The saturation field of the spin-1 XX comb with single-ion anisotropy

Each cell n ∈ ℤ has spins aₙ and bₙ of length 1 (ħ = 1), and

H = H₀ − h Sᶻ_total, with H₀ = Σₙ [−(aˣₙaˣₙ₊₁ + aʸₙaʸₙ₊₁) + aˣₙbˣₙ + aʸₙbʸₙ − 0.25 [(aᶻₙ)² + (bᶻₙ)²]].

Bracket h_sat, the least h at which the polarized state is a ground state.

Upper bounds are rounded up.

The polarized state has ⟨H₀⟩ = −0.5 per cell. A magnon (one spin lowered by a step) of momentum k costs an eigenvalue of h + T, where the Hermitian matrix T has

T_aa = 0.25 − 2 cos k, T_bb = 0.25, T_ab = 1.

With u = cos k, det(h + T) = h² − 2uh + 0.5h − 0.5u − 0.9375. This is h² − 1.5h − 1.4375 at k = 0 and h² + 2.5h − 0.4375 at k = π. Over all k, the largest root in h occurs at k = 0. Below it a magnon lowers the energy, so h_sat ≥ h₁ = (3 + 4√2)/4 ≈ 2.16421.

For each spin let ν = s − Sᶻ and β = S⁺/√(2s). Then, summing the quadratic form over sites, H = const + β†(h + T)β + V, with

V = Σₙ [(h − 0.25) ν(aₙ)(ν(aₙ) − 1)/2 + (h − 0.25) ν(bₙ)(ν(bₙ) − 1)/2].

Every part is nonnegative at h₁, so h_sat = h₁ exactly.

For comparison, H is the sum of the translates of

K = −(aˣ₁aˣ₂ + aʸ₁aʸ₂) + aˣ₁bˣ₁ + aʸ₁bʸ₁ − (1/8) [(aᶻ₁)² + (aᶻ₂)²] − (1/4) (bᶻ₁)² − h[(1/2) (aᶻ₁ + aᶻ₂) + bᶻ₁],

whose polarized state lies below all its states with 1, 2, 3 and 4 magnons beyond h ≈ 2.1995, 1.725, 1.155 and 0.748 respectively (no larger number needs more than the highest of these), so h_sat ≤ 2.200. Adding to K the best terms that cancel between translates gives 2.16422.

With coupling g on (aᶻₙ)² + (bᶻₙ)², the cluster a₁…a₃ confirms each h₁ as h_sat to 0.00001:

g | h₁ | reached at
−0.125 | (7 + 8√2)/8 ≈ 2.2892 | k = 0
−0.375 | (5 + 8√2)/8 ≈ 2.0392 | k = 0
−0.5 | (1 + 2√2)/2 ≈ 1.9142 | k = 0
−0.75 | (1 + 4√2)/4 ≈ 1.6642 | k = 0
−1 | √2 ≈ 1.4142 | k = 0